Density-matrix bounds for HBOH⁺ as the orbital space grows

The model geometry is linear, with these bond lengths in Å: B–O 1.22; B–H1 1.19; O–H2 0.97. H(M) is the Coulomb Hamiltonian of 10 electrons in the 5 highest filled orbitals of restricted Hartree–Fock/cc-pVDZ and the first M − 5 of their MP2 natural virtual orbitals, with 2 inner orbitals (2 a₁) kept full. This finite model is defined by its integrals in double precision, and its lower bounds say nothing about the continuum.

Orbitals (C2v labels; main atomic weights):
1 (a₁): σ(B–O, O–H2); O 2s 70%, B 2p 12%
2 (a₁): σ(B–O, O–H2); O 2p 73%, H2 1s 16%
3 (a₁): σ(B–H1); H1 1s 41%, B 2p 28%
4 (b₁), 5 (b₂): π(B–O); O 2p 86%, B 2p 13%
6 (b₁), 7 (b₂): π*(B–O); B 2p 62%, O 2p 11%, non-valence 27%
8 (a₁): σ*(B–O, O–H2); B 2s 30%, H2 1s 27%, O 2p 21%
9 (a₁): σ*(B–O, O–H2); H2 1s 37%, O 2s 24%, non-valence 15%
10 (a₁): σ*(B–H1); H1 1s 47%, B 2p 18%, non-valence 19%

E(M) is its lowest singlet eigenvalue, in millihartree (mEh) from the Hartree–Fock determinant Φ, at −100.4532 hartree. How tight are the lower bounds at M = 7, 8, 9 and 10, and does a bound for one space hold in the next?

Energy bounds are rounded outwards (lower ones down, upper ones up), and the tabulated MP2, CCSD and CCSD(T) energies towards E. The gaps and percentages that follow come from the printed numbers.

⟨H⟩ is linear in the one- and two-electron density matrices (the moments), so its minimum under conditions that every state obeys is a lower bound, here certified in interval arithmetic. The minimizing moments are called the optimum. With annihilators a, occupations n = a†a and their total N, ⟨B†B⟩ ≥ 0 for any linear combination B of monomials aa (D), a†a† (Q) or a†a (G). For aaa (T1) or a†aa (T2), the three-electron terms cancel in ⟨B†B + BB†⟩ ≥ 0. The moments are spin-invariant, and obey the sum rules ⟨X(N − 10)⟩ = ⟨XS_z⟩ = 0 for X = 1 or a†a.

The MP2 occupations of orbitals 6 to 10 are 0.029, 0.029, 0.019, 0.016, 0.0078. Full CI gives the trial states Ψ, which are numerically exact.
M | determinants | totally symmetric singlet functions | distinct moments | E ≤
7 | C(7,5)² = 441 | 60 | 209 | −52.3371
8 | C(8,5)² = 3,136 | 328 | 352 | −86.841
9 | C(9,5)² = 15,876 | 1,436 | 570 | −124.043
10 | C(10,5)² = 63,504 | 5,180 | 890 | −138.085

Lower bounds, each with its gap over the correlation energy −E(M) and its seconds:
M | DQ | DQG | DQG+T1 | DQG+T1+T2
7 | −174.5 (233%, 0.05) | −53.272 (1.8%, 0.1) | −53.067 (1.4%, 0.2) | −52.5012 (0.31%, 1.1)
8 | −500 (476%, 0.1) | −89.36 (2.9%, 0.2) | −88.800 (2.3%, 0.4) | −87.059 (0.25%, 2.6)
9 | −913 (636%, 0.2) | −137.15 (11%, 0.5) | −129.03 (4.0%, 1) | −124.461 (0.34%, 7.4)
10 | −1695 (1128%, 0.4) | −157.77 (14%, 1) | −144.99 (5.0%, 1.9) | −138.601 (0.37%, 20)

At M = 7 (moments are uncertified), the DQG optimum violates T1, for example on orbitals 4, 5 [π(B–O)] and 6, 7 [π*(B–O)]. Take B₁ = a₆↑a₅↓a₅↑ and B₂ = a₇↓a₅↑a₄↑ (braces are anticommutators).
rounded mean of | Ψ | DQG
{B₁†, B₁} = n₅↑n₅↓n₆↑ + (1−n₅↑)(1−n₅↓)(1−n₆↑) = 1 − n₅↑ − n₅↓ − n₆↑ + n₅↑n₅↓ + n₅↑n₆↑ + n₅↓n₆↑ | 0.012990 | 0.013550
{B₂†, B₂} = n₄↑n₅↑n₇↓ + (1−n₄↑)(1−n₅↑)(1−n₇↓) | 0.004651 | 0.004190
{B₁†, B₂} = −[n₅↑ + (1−n₅↑)]a†₅↓a†₆↑a₇↓a₄↑ = −a†₅↓a†₆↑a₇↓a₄↑ | −0.007444 | −0.007577
In the last column the cross term's size exceeds the Cauchy–Schwarz limit √(0.013550×0.004190) = 0.007535. For B = 4B₁ + 7B₂, ⟨B†B + BB†⟩ = 16×0.013550 + 49×0.004190 − 56×0.007577 = −0.002202, against 0.018875 in Ψ. Alone, this 2×2 block gives E ≥ −53.270, closing 0.2% of the gap.

At M = 7, the DQG optimum violates T2, for example on orbitals 5 [π(B–O)] and 6, 7 [π*(B–O)]. Take B₁ = a†₆↓a₇↑a₅↓ and B₂ = a†₆↑a₇↑a₅↑.
rounded mean of | Ψ | DQG
{B₁†, B₁} = n₅↓(1−n₆↓)n₇↑ + (1−n₅↓)n₆↓(1−n₇↑) = n₆↓ − n₅↓n₆↓ + n₅↓n₇↑ − n₆↓n₇↑ | 0.00480 | 0.00408
{B₂†, B₂} = n₅↑(1−n₆↑)n₇↑ + (1−n₅↑)n₆↑(1−n₇↑) | 0.00072 | 0.00039
{B₁†, B₂} = −[n₇↑ + (1−n₇↑)]a†₅↓a†₆↑a₆↓a₅↑ = −a†₅↓a†₆↑a₆↓a₅↑ | −0.00114 | −0.00153
In the last column the cross term's size exceeds the Cauchy–Schwarz limit √(0.00408×0.00039) = 0.00126. For B = B₁ + 2B₂, ⟨B†B + BB†⟩ = 0.00408 + 4×0.00039 − 4×0.00153 = −0.00048, against 0.00312 in Ψ. Alone, this 2×2 block gives E ≥ −53.259, closing 1.4% of the gap.

At M = 8, the DQG optimum violates T1, for example on orbitals 2 [σ(B–O, O–H2)], 4, 5 [π(B–O)] and 6, 7 [π*(B–O)]. Take B₁ = a₆↑a₅↓a₅↑, B₂ = a₆↑a₂↓a₂↑, B₃ = a₇↑a₅↓a₄↑ and B₄ = a₆↑a₄↓a₄↑, with {B₂†, B₃} = 0.
rounded mean of | Ψ | DQG
{B₁†, B₁} = n₅↑n₅↓n₆↑ + (1−n₅↑)(1−n₅↓)(1−n₆↑) = 1 − n₅↑ − n₅↓ − n₆↑ + n₅↑n₅↓ + n₅↑n₆↑ + n₅↓n₆↑ | 0.01392 | 0.01456
{B₂†, B₂} = n₂↑n₂↓n₆↑ + (1−n₂↑)(1−n₂↓)(1−n₆↑) | 0.01273 | 0.01343
{B₃†, B₃} = n₄↑n₅↓n₇↑ + (1−n₄↑)(1−n₅↓)(1−n₇↑) | 0.00840 | 0.00899
{B₄†, B₄} = n₄↑n₄↓n₆↑ + (1−n₄↑)(1−n₄↓)(1−n₆↑) | 0.00050 | 0.00009
{B₁†, B₂} = [n₆↑ + (1−n₆↑)]a†₅↑a†₅↓a₂↓a₂↑ = a†₅↑a†₅↓a₂↓a₂↑ | 0.00109 | 0.00119
{B₁†, B₃} = [n₅↓ + (1−n₅↓)]a†₅↑a†₆↑a₇↑a₄↑ = a†₅↑a†₆↑a₇↑a₄↑ | 0.01033 | 0.01126
{B₁†, B₄} = [n₆↑ + (1−n₆↑)]a†₅↑a†₅↓a₄↓a₄↑ = a†₅↑a†₅↓a₄↓a₄↑ | 0.00128 | 0.00036
{B₂†, B₄} = [n₆↑ + (1−n₆↑)]a†₂↑a†₂↓a₄↓a₄↑ = a†₂↑a†₂↓a₄↓a₄↑ | 0.00109 | 0.00119
{B₃†, B₄} = [n₄↑ + (1−n₄↑)]a†₅↓a†₇↑a₆↑a₄↓ = a†₅↓a†₇↑a₆↑a₄↓ | 0.00086 | 0.00044
For B = 2B₁ − B₂ − 3B₃ + 6B₄, the last column gives ⟨B†B + BB†⟩ = 4×0.01456 + 0.01343 + 9×0.00899 + 36×0.00009 − 4×0.00119 − 12×0.01126 + 24×0.00036 − 12×0.00119 − 36×0.00044 = −0.00554, against 0.02037 in Ψ. Alone, this 4×4 block gains next to nothing.

At M = 8, the DQG optimum violates T2, for example on orbitals 3 [σ(B–H1)], 4, 5 [π(B–O)] and 6, 7 [π*(B–O)]. Take B₁ = a†₃↑a₇↑a₆↑ and B₂ = a†₃↑a₅↑a₄↑.
rounded mean of | Ψ | DQG
{B₁†, B₁} = (1−n₃↑)n₆↑n₇↑ + n₃↑(1−n₆↑)(1−n₇↑) = n₃↑ − n₃↑n₆↑ − n₃↑n₇↑ + n₆↑n₇↑ | 0.97505 | 0.97422
{B₂†, B₂} = (1−n₃↑)n₄↑n₅↑ + n₃↑(1−n₄↑)(1−n₅↑) | 0.00232 | 0.00159
{B₁†, B₂} = [(1−n₃↑) + n₃↑]a†₆↑a†₇↑a₅↑a₄↑ = a†₆↑a†₇↑a₅↑a₄↑ | 0.04099 | 0.04108
In the last column the cross term's size exceeds the Cauchy–Schwarz limit √(0.97422×0.00159) = 0.03936. For B = B₁ − 21B₂, ⟨B†B + BB†⟩ = 0.97422 + 441×0.00159 − 42×0.04108 = −0.04995, against 0.27659 in Ψ. Alone, this 2×2 block gains next to nothing.

The best bounds enclose the fall in E at each step. The last two columns name the first trial state that lies below the smaller space's lower bound.
step | at least | at most | undercuts DQG | undercuts DQ
7 → 8 | −52.5012 − (−86.841) = 34.3398 | −52.3371 − (−87.059) = 34.7219 | M = 8 | none here
8 → 9 | −87.059 − (−124.043) = 36.984 | −86.841 − (−124.461) = 37.62 | M = 9 | none here
9 → 10 | −124.461 − (−138.085) = 13.624 | −124.043 − (−138.601) = 14.558 | M = 10 | none here
So a bound does not carry over: the best one for M = 7, 8 or 9 is provably false in the next space.

Floating-point approximations, and the side of E(M) on which the bounds put them:
M | MP2 | CCSD | CCSD(T)
7 | −45.3 above | −51.70 above | −52.187 above
8 | −84.7 above | −85.91 above | −86.51 above
9 | −119.9 above | −122.61 above | −123.51 above
10 | −130.2 above | −136.58 above | −137.51 above
With all 31 virtual orbitals, MP2 gives −249.5.